Conditions for an energy difference from 2-RDM bounds: the π electrons of thymine with its H10–C1–C2–C3 dihedral at 90°

Thymine (C₅H₆N₂O₂, SMILES Cc1c[nH]c(=O)[nH]c1=O, with its heavy atoms numbered from the left), turned about its C1–C2 bond so that the dihedral H10–C1–C2–C3 is 90° (from 121°). Bond lengths in Å: C2–C3 1.34; C5–O6, C8–O9 1.21. We keep 10 electrons in 8 localized RHF/6-31G orbitals, and freeze the other 56. Filled in the mean field: 1 = p(N4), 2 = p(N7), 3 = π(C5–O6), 4 = π(C8–O9), 5 = π(C2–C3). Empty: 6 = π*(C2–C3), 7 = π*(C5–O6), 8 = π*(C8–O9).

H = Σ h_pq E_pq + ½ Σ (pq|rs)(E_pq E_rs − δ_qr E_ps), where E_pq = a_p†a_q + b_p†b_q, and a and b annihilate up and down electrons. Our bounds are for this finite model, defined by these rounded integrals, with h_pq = h_qp, (pq|rs) = (qp|rs) = (rs|pq) and all others zero. Repulsion integrals under 15 were replaced by their mean field. All energies are in millihartree.
h11 = −2898, h22 = −3004, h33 = −2724, h44 = −2612, h55 = −2562, h66 = −2231, h77 = −2544, h88 = −2398, h12 = −70, h13 = −72, h14 = 23, h15 = −81, h16 = −78, h17 = −21, h18 = 20, h23 = −71, h24 = −66, h25 = −64, h26 = 23, h27 = −5, h28 = 20, h34 = 6, h35 = 17, h36 = 17, h37 = −164, h38 = −15, h45 = −109, h46 = 3, h47 = −15, h48 = −148, h56 = 13, h57 = 25, h58 = −90, h67 = 5, h68 = −44, h78 = −8
(11|11) = 586, (11|22) = 228, (11|33) = 253, (11|44) = 149, (11|55) = 258, (11|66) = 314, (11|77) = 340, (11|88) = 183, (22|22) = 583, (22|33) = 253, (22|44) = 251, (22|55) = 211, (22|66) = 203, (22|77) = 341, (22|88) = 331, (33|33) = 618, (33|44) = 131, (33|55) = 150, (33|66) = 159, (33|77) = 476, (33|88) = 156, (44|44) = 598, (44|55) = 216, (44|66) = 197, (44|77) = 160, (44|88) = 485, (55|55) = 441, (55|66) = 443, (55|77) = 190, (55|88) = 272, (66|66) = 485, (66|77) = 204, (66|88) = 246, (77|77) = 516, (77|88) = 201, (88|88) = 523
(16|16) = 39, (17|17) = 47, (27|27) = 48, (28|28) = 42, (37|37) = 128, (48|48) = 135, (56|56) = 125, (58|58) = 27
(11|16) = 86, (11|17) = −84, (11|18) = 29, (11|27) = 28, (11|37) = 49, (11|46) = 17, (11|48) = 25, (11|56) = −52, (11|67) = −36, (22|17) = 28, (22|26) = −23, (22|27) = −85, (22|28) = −82, (22|37) = 49, (22|45) = 16, (22|48) = 47, (22|58) = 26, (22|78) = 35, (33|12) = 17, (33|16) = 25, (33|17) = 55, (33|27) = 56, (33|28) = −25, (33|36) = −17, (33|37) = −114, (33|38) = 15, (33|48) = 16, (33|57) = −22, (44|18) = −24, (44|25) = 16, (44|27) = −27, (44|28) = 53, (44|37) = 17, (44|45) = 18, (44|46) = −36, (44|47) = 15, (44|48) = −111, (44|56) = 34, (44|58) = 46, (55|16) = −43, (55|17) = −18, (55|28) = 16, (55|37) = 24, (55|48) = 42, (55|56) = 22, (55|57) = 20, (55|58) = −40, (55|68) = −24, (66|15) = 16, (66|16) = −38, (66|17) = −33, (66|37) = 26, (66|45) = −19, (66|46) = 21, (66|48) = 35, (66|56) = −19, (66|57) = 18, (66|58) = −46, (66|68) = −18, (77|12) = 19, (77|13) = 17, (77|16) = 37, (77|17) = 48, (77|23) = 17, (77|27) = 48, (77|28) = −39, (77|37) = 26, (77|48) = 25, (77|57) = −26, (88|18) = −23, (88|25) = 20, (88|27) = −39, (88|28) = 46, (88|37) = 25, (88|45) = 31, (88|46) = −22, (88|48) = 19, (88|56) = 47, (88|58) = 55
(13|37) = 25, (15|56) = −29, (16|17) = −19, (23|37) = 25, (24|48) = 26, (27|28) = 19, (45|48) = 15, (46|56) = −15, (56|68) = −29

Let Δ be the energy of the lowest doublet with 9 electrons less that of the lowest singlet with 10, which is an ionization energy within these orbitals. The difference of two lower bounds only estimates Δ. A rigorous window takes each lower bound against the other state's upper bound, so its width is the sum of the two gaps. Which conditions narrow it? The variational 2-RDM (two-electron reduced density matrix) lower bound, or bootstrap, is a semidefinite program. Its unknowns are the one- and two-body moments (expectation values), and it minimizes ⟨H⟩ under conditions that the true state meets. The moments that it finds, the minimizer, need not be those of any state. They can be taken real, and averaged over spin rotations. For an open shell, averaging over rotations makes the program smaller but the bound weaker. We start with the sum rules ⟨N⟩ = 10, ⟨E_pq N⟩ = 10⟨E_pq⟩ and ⟨S²⟩ = 0 for the singlet, or ⟨N⟩ = 9, ⟨E_pq N⟩ = 9⟨E_pq⟩ and ⟨S²⟩ = ¾ for the doublet, and with ⟨O†O⟩ ≥ 0 for every O that removes two electrons (the P condition), adds two (Q) or moves one (G). At each step we try further conditions, going on to larger ones, up to a limit, if none gains much. We shortlist them by their results, and from that list keep for both states the cheapest that narrows the window at least two thirds as much as the best. Where a cost differs between the states we give the larger.

For orbital 1, say, α1 = a1†a1, β1 = b1†b1, α1′ = 1 − α1, n1 = E11, m1 = 2 − n1, q1 = n1 − 1, S1 is its spin, and z1, s1 and d1 project on zero, single and double occupation. Numbers are computed in floating point unless they are called proved. Proved bounds are rounded outwards. Unproved energies and gains can be off by 1 in their last digit, as we round them so that they add up. Working uses the printed numbers, an expectation value given without working uses the unrounded moments, and a 0 may be a small number rounded.

The upper bounds come from trial states. Their main configurations are given as the number of electrons in each orbital, with their weights rounded down.
With 10 electrons, the lowest singlet eigenvector is at −16440.878, with 22222000 91.7%, 22220200 2.7%, 22202002 2.0%, 22022020 1.5%, 22212001 0.26%, 22211200 0.21%.
With 9 electrons, the lowest doublet eigenvector is at −16112.731, with 22221000 36.9%, 12222000 26.3%, 22122000 10.1%, 22212000 9.9%, 12221100 1.2%, 22211001 1.0%.
They put Δ at 328.147.

Step 1. P, Q and G leave gaps of 6.616 and 37.117. So the difference of the two lower bounds has an error of −30.501, and the window on Δ has width 43.733.

We look at the singlet. We show a few of the moments, rounded, in units of 10⁻⁴. We mostly pick ones that differ a lot from the trial state's, or that a test below depends on.
moment | meaning | trial state | minimizer
d6 | π*(C2–C3) doubly occupied | 322 | 370
m5n7 | holes in π(C2–C3) times electrons in π*(C5–O6) | 31 | 340
n6n7 | electrons in π*(C2–C3) times electrons in π*(C5–O6) | 38 | 394
n7n8 | electrons in π*(C5–O6) times electrons in π*(C8–O9) | 29 | 283
E86 | an electron from π*(C2–C3) to π*(C8–O9) | 136 | 201
E71² | a pair from p(N4) to π*(C5–O6) | −695 | −1069
E72² | a pair from p(N7) to π*(C5–O6) | −707 | −1120
Against the trial state, the minimizer changes the terms of H that move no electrons by +16.94. Among the others, it saves most on moving a pair from p(N7) to π*(C5–O6) (−1.98), then a pair from p(N4) to π*(C5–O6) (−1.76), then an electron from p(N7) to π*(C8–O9) (−1.58).
With K = n6 + n7 + n8 electrons excited, ⟨K(K − 1)⟩/⟨K⟩ would be 1 for double excitations alone. It is 1.06 in the trial state and 1.88 in the minimizer, whose excitations come in larger bunches.

To find the numbered tests, we scan thousands of simple inequalities at the minimizer, and pick a few that it breaks, favouring short ones with a large estimated gain. For contrast, we sometimes add one that it meets.

Erdahl's T2 condition is ⟨O†O + OO†⟩ ≥ 0 for any sum O of products of a creator followed by two annihilators. The three-body terms cancel.
(1) This tests the amplitude for moving an electron from π*(C2–C3) to π*(C8–O9) with the T2 operators u = b6†a6a8, v = b8†a6a8 and w = b8†a5a6, writing (u,v) for ⟨u†v + vu†⟩.
(u,u) = ⟨α6β6′α8 + α6′β6α8′⟩ = ⟨½ n6 − d6 + ⅔ S6·S8⟩ = ½(800) − 370 + ⅔(−16) ≈ 19.3
(v,v) = ⟨α6α8β8′ + α6′α8′β8⟩ = ⟨½ n8 − d8 + ⅔ S6·S8⟩ = ½(636) − 279 + ⅔(−16) ≈ 28.3
(w,w) = ⟨α5α6β8′ + α5′α6′β8⟩ = ⟨½ n6 − ¼ m5n6 + ¼ m5n8 − ¼ n6n8 + ⅓ S5·S6 + ⅓ S5·S8 + ⅓ S6·S8⟩ = ½(800) − ¼(1364) + ¼(266) − ¼(273) + ⅓(−3) + ⅓(−9) + ⅓(−16) ≈ 48
(u,v) = ⟨b8†b6 − b8†b6α6 − b8†b6α8⟩ = ⟨½ E86 − ½ E86n8 − ½ n6E86⟩ = ½(201) − ½(50) − ½(68) = 41.5
(u,w) = ⟨a8†b8†b6a5⟩ = ⟨½ E85E86⟩ = ½(7) = 3.5
(v,w) = ⟨−a8†a5α6 + a8†a5β8⟩ = ⟨½ E85n8 − ⅙ E85n6 + ⅙ E65E86⟩ = ½(−9) − ⅙(90) + ⅙(−24) = −23.5
For O = 2u − 2v − w, (O,O) = 4(19.3) + 4(28.3) + 48 − 8(41.5) − 4(3.5) + 4(−23.5) ≈ −202, which is impossible. The trial state gives 72. Mixing in 202/274 ≈ 74% of the trial state would repair it, so alone it can close at most that much of the gap.

We look at the doublet.
moment | meaning | trial state | minimizer
m2 | holes in p(N7) | 246 | 1160
s5 | π(C2–C3) singly occupied | 4342 | 3305
m1n6 | holes in p(N4) times electrons in π*(C2–C3) | 480 | 920
m2n8 | holes in p(N7) times electrons in π*(C8–O9) | 168 | 892
E65² | a pair from π(C2–C3) to π*(C2–C3) | −1533 | −2700
Against the trial state, the minimizer changes the terms of H that move no electrons by +50.87. Among the others, it saves most on moving a pair from π(C2–C3) to π*(C2–C3) (−14.58), then an electron from p(N7) to π*(C8–O9) (−7.59), then an electron from p(N7) to π*(C5–O6) (−6.93).

(2) X = m2 + m4 − n8, or 4 less the electrons in p(N7), π(C8–O9) and π*(C8–O9), takes integer values, so X² ≥ X.
⟨X⟩ = ⟨m2 + m4 − n8⟩ = 1160 + 2433 − 1147 = 2446
⟨X²⟩ = ⟨m2 + m4 + n8 + 2 z2 + 2 z4 + 2 d8 + 2 m2m4 − 2 m2n8 − 2 m4n8⟩ = 1160 + 2433 + 1147 + 2(196) + 2(425) + 2(429) + 2(453) − 2(892) − 2(1872) = 2218
⟨½X(X − 1)⟩ = ½(2218) − ½(2446) = −114, which is impossible. The trial state gives 57.

(3) An odd number of electrons in p(N4), π(C2–C3) and π*(C2–C3) leaves a net spin. With Y = m1 − q5 − n6 and T = S1 + S5 + S6, Y + 2Tz is odd, so its square is at least 1, and averaging over rotations gives 3Y² + 4T² ≥ 3.
⟨Y²⟩ = ⟨1 + m1 + n6 + 2 z1 − s5 + 2 d6 − 2 m1q5 − 2 m1n6 + 2 q5n6⟩ = 10000 + 3201 + 1026 + 2(238) − 3305 + 2(393) − 2(2729) − 2(920) + 2(−640) = 3606
⟨T²⟩ = ⟨¾ s1 + ¾ s5 + ¾ s6 + 2 S1·S5 + 2 S1·S6 + 2 S5·S6⟩ = ¾(2725) + ¾(3305) + ¾(240) + 2(−40) + 2(−151) + 2(−19) = 4282.5
⟨3Y² + 4T² − 3⟩ = 3(3606) + 4(4282.5) − 30000 = −2052, which is impossible. The trial state gives 619. So alone it can close at most 2052/2671 ≈ 77% of the gap.

(4) Let T = S1 + S6 + S7, the spin of p(N4), π*(C2–C3) and π*(C5–O6), and X = s1 − s6 − s7. If just 1 is singly occupied, X = 1 and a spin is left over, so T² ≥ ¾. Otherwise X ≤ 0. So T² ≥ ¾X.
⟨T² − ¾X⟩ = ⟨(3/2) s6 + (3/2) s7 + 2 S1·S6 + 2 S1·S7 + 2 S6·S7⟩ = (3/2)(240) + (3/2)(267) + 2(−151) + 2(−104) + 2(6) = 262.5, so it holds. The trial state gives 765.

T1 is like T2, but for products of three annihilators. T2′ extends T2 by letting each of its two squares add its own single annihilators, on any of the same orbitals, to O. Braces limit O to some orbitals. Three sets in braces give the orbitals for each of O's three factors. Doublet or quartet limits O to that spin. We can ask that a few orbitals have a positive reduced density matrix, with only the electron numbers and spins that the other orbitals can complete. Its higher moments are new unknowns, shared with any other condition on those orbitals.
A condition's cost is its number of Lagrange multipliers: one for an equation or inequality, and r(r + 1)/2 for each spin block with r rows, which makes 6304 for P, Q and G. Its gain is the rise in the bound when we add it and solve again.
To search for good orbitals for a type of condition, we estimate the gains of many choices for one state, solve with up to three of the most promising, and list the best for that state. Other candidates may just take the orbitals of a numbered test. In all we solve with 14 conditions, and list 10.
condition | cost | singlet's gain | doublet's gain | error | width
(1) alone | 1 | 0.161 | 0.000 | −30.662 | 43.572
(3) alone | 1 | 0.000 | 0.795 | −29.706 | 42.938
(2) for every choice of orbitals | 56 | 0.000 | 0.251 | −30.250 | 43.482
density matrix of {1,6,7} | 105 | 0.360 | 1.044 | −29.817 | 42.329
T2 on {1,5,6}†{1,5}{5,6} | 276 | 0.016 | 1.549 | −28.968 | 42.168
T2 on {5,6,8} | 423 | 0.326 | 0.265 | −30.562 | 43.142
T1 on {1,4,5,6,8} | 875 | 1.190 | 6.725 | −24.966 | 35.818
T1 on {1,4,5,6,7} | 875 | 0.572 | 5.640 | −25.433 | 37.521
doublet T2 on {1,4,5,6,7}†{1,5,6}{1,5,6} | 1035 | 0.065 | 1.379 | −29.187 | 42.289
T2′ on {1,4,5,6,8}†{1,5}{5,6} | 1155 | 0.067 | 2.485 | −28.083 | 41.181
We keep T1 on {1,4,5,6,8}, and the gaps become 5.426 and 30.392.

Step 2. The doublet has the larger gap. The unit is now 10⁻³.
moment | meaning | trial state | minimizer
d7 | π*(C5–O6) doubly occupied | 23 | 40
m2 | holes in p(N7) | 25 | 105
s5 | π(C2–C3) singly occupied | 434 | 343
m2n8 | holes in p(N7) times electrons in π*(C8–O9) | 17 | 83
E65² | a pair from π(C2–C3) to π*(C2–C3) | −153 | −234

The negative eigenvalues of the whole T1 matrix, over spin orbitals, add up to −862 in those units, with most weight on products of the orbitals 137 (9%), 248 (9%), 237 (7%) and 357 (5%). Those of T2 add up to −3448, led by 7†37 (2%), 7†17 (2%), 7†48 (2%) and 7†27 (2%).

(5) An odd number of electrons in p(N7), π(C8–O9) and π*(C8–O9) leaves a net spin. With Y = m2 + m4 − n8 − 1 and T = S2 + S4 + S8, Y + 2Tz is odd, so 3Y² + 4T² ≥ 3.
⟨Y²⟩ = ⟨1 − m2 − m4 + 3 n8 + 2 z2 + 2 z4 + 2 d8 + 2 m2m4 − 2 m2n8 − 2 m4n8⟩ = 1000 − 105 − 236 + 3(111) + 2(20) + 2(40) + 2(39) + 2(42) − 2(83) − 2(176) = 756
⟨T²⟩ = ⟨¾ s2 + ¾ s4 + ¾ s8 + 2 S2·S4 + 2 S2·S8 + 2 S4·S8⟩ = ¾(66) + ¾(155) + ¾(32) + 2(−4) + 2(−10) + 2(−9) ≈ 144
⟨3Y² + 4T² − 3⟩ = 3(756) + 4(144) − 3000 = −156, which is impossible. The trial state gives 87. So alone it can close at most 156/243 ≈ 64% of the gap.

(6) This tests the amplitude for moving two electrons from p(N7) and π(C5–O6) to p(N4) and π*(C5–O6) with the T2 operators u = b7†a1a7, v = b7†a3a7 and w = b2†a1a7.
(u,u) = ⟨α1α7β7′ + α1′α7′β7⟩ = ⟨½ n7 − d7 + ⅔ S1·S7⟩ = ½(109) − 40 + ⅔(−14) ≈ 5.2
(v,v) = ⟨α3α7β7′ + α3′α7′β7⟩ = ⟨½ n7 − d7 + ⅔ S3·S7⟩ = ½(109) − 40 + ⅔(−10) ≈ 7.8
(w,w) = ⟨α1β2′α7 + α1′β2α7′⟩ = ⟨½ m1 − ¼ m1m2 − ¼ m1n7 + ¼ m2n7 + ⅓ S1·S2 + ⅓ S1·S7 + ⅓ S2·S7⟩ = ½(322) − ¼(31) − ¼(87) + ¼(83) + ⅓(0) + ⅓(−14) + ⅓(−11) ≈ 144
(u,v) = ⟨a3†a1α7 − a3†a1β7⟩ = ⟨−⅙ E31n7 − ⅓ E71E37⟩ = −⅙(14) − ⅓(−27) ≈ 6.7
(u,w) = ⟨b7†b2α1′ − b7†b2α7⟩ = ⟨−½ E72n7 + ⅓ E72m1 − ⅙ E71E12⟩ = −½(−7) + ⅓(58) − ⅙(15) ≈ 20.3
(v,w) = ⟨−a1†b7†b2a3⟩ = ⟨−⅙ E12E73 − ⅓ E72E13⟩ = −⅙(12) − ⅓(57) = −21
For O = 3u − 3v − w, (O,O) = 9(5.2) + 9(7.8) + 144 − 18(6.7) − 6(20.3) + 6(−21) ≈ −107, which is impossible. The trial state gives 170. So alone it can close at most 107/277 ≈ 39% of the gap.

We solve with 18 conditions, and list 10. From a long list like this one we also drop some at random, but never the best of all for that state.
condition | cost | singlet's gain | doublet's gain | error | width
(6) alone | 1 | 0.000 | 0.237 | −24.729 | 35.581
(5) alone | 1 | 0.000 | 0.373 | −24.593 | 35.445
T2 on {2,7}†{7}{1,3} | 46 | 0.000 | 0.302 | −24.664 | 35.516
(5) for every choice of orbitals | 56 | 0.000 | 0.513 | −24.453 | 35.305
T2 on {2,7}†{6,7}{1,3,5} | 378 | 0.000 | 0.856 | −24.110 | 34.962
T1 on {2,4,5,6,8} | 875 | 0.467 | 3.005 | −22.428 | 32.346
density matrix of {1,2,3,7} | 944 | 0.719 | 6.407 | −19.278 | 28.692
doublet T1 on {7,8}{2,3,7,8}{1,2,3,4,5} | 1378 | 0.073 | 3.989 | −21.050 | 31.756
T1 on {1,2,3,4,7,8} | 2695 | 0.810 | 6.122 | −19.654 | 28.886
T2 on {6,7}†{2,5,6,7}{1,3,6,7,8} | 3223 | 0.198 | 1.582 | −23.582 | 34.038
We keep the density matrix of {1,2,3,7}, and the gaps become 4.707 and 23.985.

Step 3. The doublet has the larger gap.
moment | meaning | trial state | minimizer
m2 | holes in p(N7) | 25 | 87
s5 | π(C2–C3) singly occupied | 434 | 371
m2n8 | holes in p(N7) times electrons in π*(C8–O9) | 17 | 78
E82 | an electron from p(N7) to π*(C8–O9) | 36 | 60
E65² | a pair from π(C2–C3) to π*(C2–C3) | −153 | −214

We solve with 11 conditions, and list 8.
condition | cost | singlet's gain | doublet's gain | error | width
density matrices of {1,5,6}, {1,6,7}, {2,4,8} and {3,4,8} | 420 | 0.250 | 2.561 | −16.967 | 25.881
density matrices of {1,5,6,7} and {2,4,5,8} | 1888 | 1.179 | 7.168 | −13.289 | 20.345
T2′ on {1,5,6,7}†{1,5,7}{1,5,6,7} | 2646 | 0.198 | 1.454 | −18.022 | 27.040
T1 on {1,2,4,5,7,8} | 2695 | 0.581 | 3.774 | −16.085 | 24.337
doublet T1 on {5,6,7}{1,3,4,5}{1,2,3,6,7} | 3160 | 0.188 | 2.623 | −16.843 | 25.881
doublet T1 on {1,6,8}{1,2,5,7,8}{1,2,3,4,5,6,8} | 6216 | 0.888 | 5.833 | −14.333 | 21.971
T2 on {1,5,6,7,8}†{1,5,6}{1,5,6,7,8} | 6600 | 0.500 | 1.832 | −17.946 | 26.360
T1 on {1,2,4,5,6,7,8} | 6958 | 1.809 | 9.043 | −12.044 | 17.840
We keep the density matrices of {1,5,6,7} and {2,4,5,8}, and the gaps become 3.528 and 16.817.

In one more step we find no promising test that differs much from the earlier ones. We solve with 5 conditions, but the one that we would keep narrows the window by only 4%. We stop without it.

For comparison, P, Q and G would leave 2.660 and 13.439 with all of T1 at a cost of 15792, or 0.195 and 2.102 with all of T2′ at a cost of 164856.

For the member of the multiplet with Sz = S, which S₊ annihilates, instead of the average over rotations, P, Q and G alone would cost 18200 and leave an energy gap of 22.485 for the doublet.

For the conditions that we kept, the Lagrange multipliers write H as a constant plus terms with nonnegative expectation values (a sum-of-squares certificate, too long to print). Rounding them and the trial states, checking in exact arithmetic and rounding the result outwards proves −16444.407 ≤ E(singlet) ≤ −16440.878 and −16129.550 ≤ E(doublet) ≤ −16112.731.
So 311.328 ≤ Δ ≤ 331.676.